Quantum free energy of scalar vibrations on the quartz net with two types of bond at T = 1/2

The infinite quartz net has sites A, B and C in each cell (r₁,r₂,r₃). With a bare letter meaning cell 0, the bonds of type 1 are the translates of A–B, A–B(−1,0,0), A–C(−1,0,−1) and A–C(0,−1,−1); those of type 2 are the translates of B–C and B–C(0,−1,0). Each site has one displacement u, with mass 1 on A and 2 on B, C and a pinning energy (1/2)u². Bonds have energy ½κ(u − u′)², with κ = 2 on type 1 and 1 on type 2. With ħ and Boltzmann's constant 1, bound W, the excess of the quantum over the classical free energy per mode.

Bounds are rounded outwards (lower ones down, upper ones up), and the gaps between them come from the printed numbers.

W is the mean of g = T ln(sinh y/y), y = √x, over the eigenvalues x = ω² of D, the matrix of force constants with each row divided by the mass of its site. As a sum of T ln(1 + x/ν²) over Matsubara frequencies ν, g(x) has derivatives of alternating sign. The absolute entries of D map the site weights (7, 2, 2) to (79, 23, 23), at most 23/2 times as much, so x ≤ 23/2, and pinning gives x ≥ 1/2.

Site A has four springs of 2 to mass 2, so Dᵢᵢ = 9 and (D²)ᵢᵢ = 9² + 4×2 = 89.
Each of the two sites B and C has two springs of 2 to mass 1 and two springs of 1 to mass 2, so Dᵢᵢ = 7/2 and (D²)ᵢᵢ = (7/2)² + 2×2 + 2×1/4 = 67/4.

For k = 0, 1, …, the moments mₖ = ⟨xᵏ⟩ begin 1, 16/3, 245/6, 4501/12, 29609/8, 1800901/48, 36919997/96, 253698805/64. The means of (23/2 − x)xᵏ begin 37/6, 41/2, 189/2, 1837/3, 30265/6, 750121/16. Those of (x − 1/2)xᵏ begin 29/6, 229/6, 1064/3, 42163/12, 856037/24, 4389887/12, and with both factors 209/12, 337/4, 6781/12, 4738.

A Gauss, Radau or Lobatto rule replaces the spectrum by a few weighted nodes with the same moments up to order K, fixing none, one or both ends of x's range as nodes. The others are the roots of a polynomial that is orthogonal under the weight which vanishes at those ends. The rule integrates a Hermite interpolant of g, whose remainder has one sign, so rules with a node at 1/2 give lower bounds and the others upper bounds.
K = 1: Lobatto gives (37/66) g(1/2) + (29/66) g(23/2) ≈ 0.023 + 0.324, so W ≥ 0.347.
   Gauss gives g(16/3), so W ≤ 0.385.
K = 2: Radau gives (446/1287) g(1/2) + (841/1287) g(229/29) ≈ 0.0142 + 0.3529, so W ≥ 0.3671.
   Radau gives 0.75427 g(123/37) + (446/1815) g(23/2) ≈ 0.18972 + 0.18131, so W ≤ 0.3711.
K = 3: Lobatto gives 0.19556 g(1/2) + 0.60269 g(1011/209) + 0.201752 g(23/2) ≈ 0.008017 + 0.212658 + 0.148864, so W ≥ 0.36953.
   Gauss, from the roots of 446x² − 5663x + 11991, gives 0.63858 g(2.6854) + 0.36142 g(10.012) ≈ 0.13193 + 0.23806, so W ≤ 0.36999.
K = 4: Radau, from the roots of 18542x² − 248103x + 598559, gives 0.067777 g(1/2) + 0.5987935 g(3.157759) + 0.3334299 g(10.22284) ≈ 0.002778 + 0.143681 + 0.223429, so W ≥ 0.369888.
   Radau, from the roots of 5850x² − 66197x + 130413, gives 0.60173676 g(2.540397) + 0.28456439 g(8.7753295) + 0.11369885 g(23/2) ≈ 0.1180649 + 0.1679673 + 0.0838933, so W ≤ 0.369926.
K = 5: Lobatto, from the roots of 395108x² − 5027313x + 11499455, gives 0.051947 g(1/2) + 0.596781 g(2.99004) + 0.292539 g(9.73386) + 0.058733 g(23/2) ≈ 0.002129 + 0.136184 + 0.188250 + 0.043336, so W ≥ 0.369899.
   Gauss, from the roots of 194848x³ − 3258302x² + 14623975x − 18031439, gives 0.3966660 g(2.068094) + 0.2862302 g(4.337234) + 0.3171038 g(10.31695) ≈ 0.064186 + 0.091621 + 0.214098, so W ≤ 0.369905.

Gaps are relative to the last row's midpoint, W ≈ 0.370.
K | W ≥ | W ≤ | gap/W
6 | 0.36990265 | 0.36990336 | 0.00019%
7 | 0.369903108 | 0.369903198 | 2.4×10⁻⁵%
These rules and 16 exact moments took 0.1 s. The Wigner–Kirkwood series begins 4/9 − 49/432 + 643/9720 − 29609/604800 ≈ 0.3482. Over a range of T, K = 7 gives:
T | W ≥ | W ≤
2 | 0.109400 | 0.109401
1 | 0.209793 | 0.209794
1/2 | 0.369903 | 0.369904
1/4 | 0.564537 | 0.564552
1/8 | 0.74176 | 0.74190

The derivatives of √x and ln x alternate too, so the K = 7 rules put the zero-point energy per mode at 1.09173 ≤ ⟨ω⟩/2 ≤ 1.09215. Applied to T ln(2 sinh y), which includes the classical T ln(ω/T), they give the whole free energy per mode, 1.0766 ≤ f ≤ 1.0778.